Lower bounds from spin-reflection positivity for a 12-site piece of the triangular lattice in the attractive Hubbard model

The sites, with one orbital each, lie on a triangular grid:

 1   2
   3   4   5   6   7
     8   9      10
          11  12

The 18 nearest-neighbour bonds are 1–2–…–7, 8–9, 11–12, 1–3, 2–4, 3–8, 4–8, 4–9, 5–9, 6–10, 7–10, 9–11 and 10–12. The Hamiltonian is H = −t Σ hᵢⱼ + U Σ nᵢ↑nᵢ↓, where hᵢⱼ = Σσ (c†ᵢσ cⱼσ + h.c.) hops along a bond. Here t = 1 and U = −1, so energies are in units of t.

E(N) is the lowest energy of this finite lattice model with N electrons. We certify E(4) and its even neighbours.

Bounds are rounded outwards (lower ones down, upper ones up), unless marked ≈. Differences and percentages come from the printed numbers.

Every multiplet of 4 electrons has a state with two of each spin. Its amplitudes form a 66×66 matrix W, indexed by the up and down occupations a and b. H acts as L(W) = TW + WT + D∘W, where T is the one-body operator for two spinless fermions, ∘ multiplies entries and D(a, b) = −a·b. So D is minus a Gram matrix.

Replacing a Hermitian W by |W| can't raise that term and changes no other, so some lowest state has W₀ ⪰ 0 (Lieb). If W ≻ 0 and L(W) ⪰ eW, then E(4) tr(W₀W) = tr(W₀L(W)) ≥ e tr(W₀W). This matrix form of Barta's bound needs only 66×66 factorizations for 4,356 amplitudes. The one-electron levels are −3.4692, −2.3584, −1.6661, −1.1513, −0.3024, 0.3049, 0.6272, 1, 1.3188, 1.5912, 1.9409 and 2.1646. W = 1 has L(W) = 2T − 2, so the lowest two give e ≈ 2×(−5.8276) − 2 = −13.6552. The best determinant found gives −12.06345 and a converged Lanczos vector −12.11255. Errors below are measured from the latter, as shares of the correlation energy between the two, 0.04910.

The matrix exp(−βT) is a number-projected BCS state, and multiplying its entries by exp(−gD), a Gutzwiller factor, keeps it positive. With tr W² = 1 and δ = 10⁻⁷ added to the diagonal, the largest e and the Rayleigh quotient bracket E(4) (a dash is below −100):

β | g = 0 | g = 0.05 | g = 0.1 | g = 0.2 | g = 0.3
0.3 | [−12.64, −8.1] | [−12.67, −7.9] | [−12.69, −7.7] | [−12.74, −7.3] | [−12.79, −6.9]
0.5 | [−12.39, −10.2] | [−12.41, −10.1] | [−12.43, −9.9] | [−12.48, −9.6] | [−12.53, −9.2]
0.7 | [−13.2, −11.17] | [−12.29, −11.1] | [−12.30, −11.0] | [−12.34, −10.8] | [−12.39, −10.5]
1.5 | [–, −11.93] | [−31, −11.94] | [−14.4, −11.94] | [−12.185, −11.91] | [−12.22, −11.81]
3 | [–, −12.053] | [−40, −12.078] | [−27, −12.092] | [−20.3, −12.083] | [−17.8, −12.020]
10 | [–, −12.053] | [−85, −12.079] | [−63, −12.094] | [−68, −12.090] | [−74, −12.034]

The best lower bound here, at β = 1.5 and g = 0.2, errs by 148%, and the best upper bound, at β = 10 and g = 0.1, by 38%. The latter state's own lower bound is worse than that of W = 1. Lanczos vectors grown from W = 1 needn't be positive, so δ is tuned for their lower bounds.

steps | least eigenvalue of W | δ | E(4) ≥ | error | E(4) ≤ | error
4 | −0.04 | 0.1 | −12.41 | 606% | −11.006 | >1000%
8 | −0.02 | 0.1 | −12.27 | 321% | −12.054 | 119%
12 | −0.001 | 0.03 | −12.200 | 178% | −12.1105 | 4.2%
16 | −3×10⁻⁴ | 0.01 | −12.200 | 178% | −12.11235 | 0.41%

After 56 Lanczos steps, W's eigenvalues begin 0.995, 0.056, 0.050, 0.036 and 0.034. With δ = 10⁻⁷ it proves −12.11256 ≤ E(4) ≤ −12.11255, in 0.02 s. Other sectors go the same way.

N | size of W | free electrons | E(N) ≥ | E(N) ≤ | E(N) − E(N − 2)
2 | 12 | −6.9384 | −7.1220 | −7.1219 | –
4 | 66 | −11.6552 | −12.1126 | −12.1125 | [−4.9907, −4.9905]
6 | 220 | −14.9874 | −15.9233 | −15.9232 | [−3.8108, −3.8106]
8 | 495 | −17.2900 | −18.8236 | −18.8235 | [−2.9004, −2.9002]

So at N = 4 the next pair costs 1.1797 to 1.1801 more than the last, against 1.3846 for free electrons.